Error bounds on the dipole moment μ_z of nitroxyl

Nitroxyl, HNO, lies in the yz plane, with z pointing from N to O and H on the +y side. It has N–H = 1.07 Å, N–O = 1.20 Å and ∠HNO = 109°. Ĥ is the Coulomb Hamiltonian of 8 electrons (8 more are frozen) in 8 orbitals: 5a′² 6a′² 1a″² 7a′² of Hartree–Fock (RHF) in cc-pVDZ, and the span of their 4 most occupied MP2 natural virtuals. Its rounded integrals define a finite-basis problem, not the continuum one. Energies are in mEh, with totals counted from E(RHF) = −129.799 Eh. The Fock levels are 5a′ −738 (54% on O), 6a′ −659 (54% on O), 1a″ −591 (57% on O), 7a′ −417 (49% on O), 2a″ 210 (56% on N), 8a′ 703, 9a′ 888 (52% on N) and 10a′ 1228. Percentages are uncertified weights of orbitals on atoms and, below, of vectors in excitations i → a of the RHF determinant (only the largest are listed).

ψ is the lowest of 924 ¹A′ states (in Cs), and A is the dipole moment μ_z, Σqz over all charges q, about the centre of nuclear charge (in D). Operators are projected on these states. Enclose ⟨A⟩ in ψ from the means E, a and standard deviations σ, Δ of Ĥ, A in trial states φ: configuration interaction truncated by excitation rank. A sharp floor under the second level may be used. Bounds are rounded outwards. Widths are taken from the printed bounds; other table entries, intermediate steps and diagnostics use unrounded values.

As an exception, ratios quoted in the text come from the printed numbers. Bounds on sin θ and the margin after ± are rounded up, and the worst-case cos θ down.

The one-electron matrix of A has the rounded eigenvalues −3.12, −2.92, −2.56, −1.26, 1.37, 2.48, 3, 4.42, and the frozen electrons add 0.35. Filling the unrounded ones from either end with 4 pairs gives A₋ = −19.4 ≤ A ≤ A₊ = 23. Shell by shell, RHF gives 0.3497 (frozen electrons) − 2×0.5896 (5a′) − 2×0.0979 (6a′) − 2×0.6274 (1a″) + 2×0.5178 (7a′) ≈ −1.244. The determinant's Δ² = 2×2.67² (1a″ → 2a″) + 2×1.43² (6a′ → 9a′) + 2×1.15² (5a′ → 9a′) + 2×1.12² (7a′ → 8a′) + 2×0.749² (7a′ → 10a′) + 2×0.435² (6a′ → 8a′) + … ≈ 5.03², and its σ² = 525² is 17% 6a′ 1a″ → 2a″ 9a′, 14% 1a″² → 2a″² and 12% 1a″ 7a′ → 2a″ 10a′. The second ¹A′ level (90% 7a′² → 2a″²), rounded down, is β = 235. A verified Cholesky factorization of Ĥ − β plus a rank-one term proves that only ψ lies below it (this step needs the whole matrix, and is not timed below).

Write ψ = φ cos θ + χ sin θ, with χ ⊥ φ. Any admixture of levels above β adds to the spread of φ's energy, so (Temple, Eckart) tan θ ≤ σ/(β − E), which for CISD is 162.0/(235 + 116.4): at worst, sin θ = 0.4187 and cos θ = 0.9081. If B ⪰ 0 has mean b in φ, Cauchy–Schwarz gives ⟨B⟩ ≥ ⟨ψ|B|φ⟩²/b ≥ (b cos θ − Δ sin θ)²/b for a positive bracket (Weinhold). Here a = −1.09 and Δ = 4.104. For B = A + 19.4 the bracket is 18.31×0.9081 − 4.104×0.4187 = 14.91, so ⟨A⟩ ≥ −19.4 + 14.91²/18.31 ≈ −7.3. For B = 23 − A the bracket is 24.09×0.9081 − 4.104×0.4187 = 20.16, so ⟨A⟩ ≤ 23 − 20.16²/24.09 ≈ 6.2. Without Δ, the bound a ± (A₊ − A₋) sin θ = −1.09 ± 17.8 is 2.6 times as wide.

The same steps for each trial state, with the milliseconds taken to find it, give:
φ | dimension | ms | E | σ | a | Δ | sin θ ≤ | lower | upper
RHF | 1 | <0.1 | 0.0 | 525 | −1.24 | 5.03 | 0.913 | −19.0 | 21.9
CISD | 87 | 0.7 | −116.4 | 162 | −1.09 | 4.10 | 0.419 | −7.3 | 6.2
CISDT | 299 | 4 | −117.2 | 154 | −1.12 | 4.09 | 0.401 | −6.9 | 5.7
CISDTQ | 625 | 23 | −123.1 | 28.6 | −1.09 | 4.01 | 0.0797 | −1.9 | −0.3
CISDTQ5 | 837 | 54 | −123.1 | 21.7 | −1.09 | 4.00 | 0.0604 | −1.7 | −0.5
CISDTQ56 | 913 | 71 | −123.2 | 2.64 | −1.09 | 4.00 | 0.00736 | −1.16 | −1.03

The RHF value, −1.244, is first excluded by CISDTQ56, and that proves that correlation in this space raises ⟨A⟩ by 0.08 to 0.22 D. ⟨A⟩ is negative, as CISDTQ is the first to prove. The width at CISDTQ56 is 87% of 0.150, the distance from RHF's −1.244 to the uncertified true −1.094.

Diagonalization (uncertified) gives E₀ = −123.22 and ⟨A⟩ = −1.094, and locates the slack. For some of the trial states, the table compares the bound on sin θ that an exact E₀ would allow with the true value, and then shows what the error χ is made of and how much it changes ⟨A⟩:
φ | E − E₀ | Eckart's √((E − E₀)/(β − E₀)) | true sin θ | χ | unsigned cosine of χ and (A − a)φ | linear term, sin 2θ ⟨χ, Aφ⟩ | ⟨A⟩ − a
CISD | 6.8 | 0.14 | 0.046 | 76% quadruples | 0.023 | −0.0086 | −0.0034
CISDT | 6.1 | 0.13 | 0.042 | 90% quadruples | 0.060 | 0.021 | 0.024
CISDTQ | 0.15 | 0.021 | 0.0053 | 50% 6-fold excitations | 0.051 | −0.0022 | −0.0020
CISDTQ5 | 0.081 | 0.016 | 0.0038 | 96% 6-fold excitations | 0.020 | 0.00060 | 0.00065
CISDTQ56 | 0.00094 | 0.0017 | 0.00036 | 75% 7-fold excitations | 0.0076 | −2.2×10⁻⁵ | −2.1×10⁻⁵

At CISDT, the bound on sin θ is 9.5 times the truth: it allows for an error only 358 above E₀, while the root-mean-square excitation is 3640. For CISDT, (A − a)φ is 90% singles and χ mainly quadruples, and taking the two as parallel overstates the linear term 17-fold.

With CISDTQ56's sin θ ≤ 0.00736, other observables are bounded too:
observable | range | RHF | a | Δ | lower | upper
occupation of 2a″, the number of electrons in that orbital | [0, 2] | 0 | 0.080 | 0.372 | 0.074 | 0.086
number of promoted electrons, the total occupation of the orbitals that RHF leaves empty | [0, 8] | 0 | 0.132 | 0.511 | 0.125 | 0.141

Varying N–H, with new orbitals, CISDTQ56 gives:
N–H | β − E | σ | sin θ ≤ | range | a | Δ | lower | upper
0.90 Å | 344 | 2.35 | 0.00685 | [−19.6, 23.6] | −1.18 | 3.91 | −1.23 | −1.12
1.07 Å | 358 | 2.64 | 0.00736 | [−19.4, 23] | −1.09 | 4.00 | −1.16 | −1.03
1.30 Å | 386 | 3.29 | 0.00853 | [−20.1, 22.6] | −0.75 | 4.17 | −0.83 | −0.67
1.40 Å | 392 | 3.57 | 0.00913 | [−20.5, 22.6] | −0.56 | 4.23 | −0.64 | −0.48
1.70 Å | 327 | 4.14 | 0.0127 | [−21.8, 22.8] | −0.07 | 4.31 | −0.19 | 0.05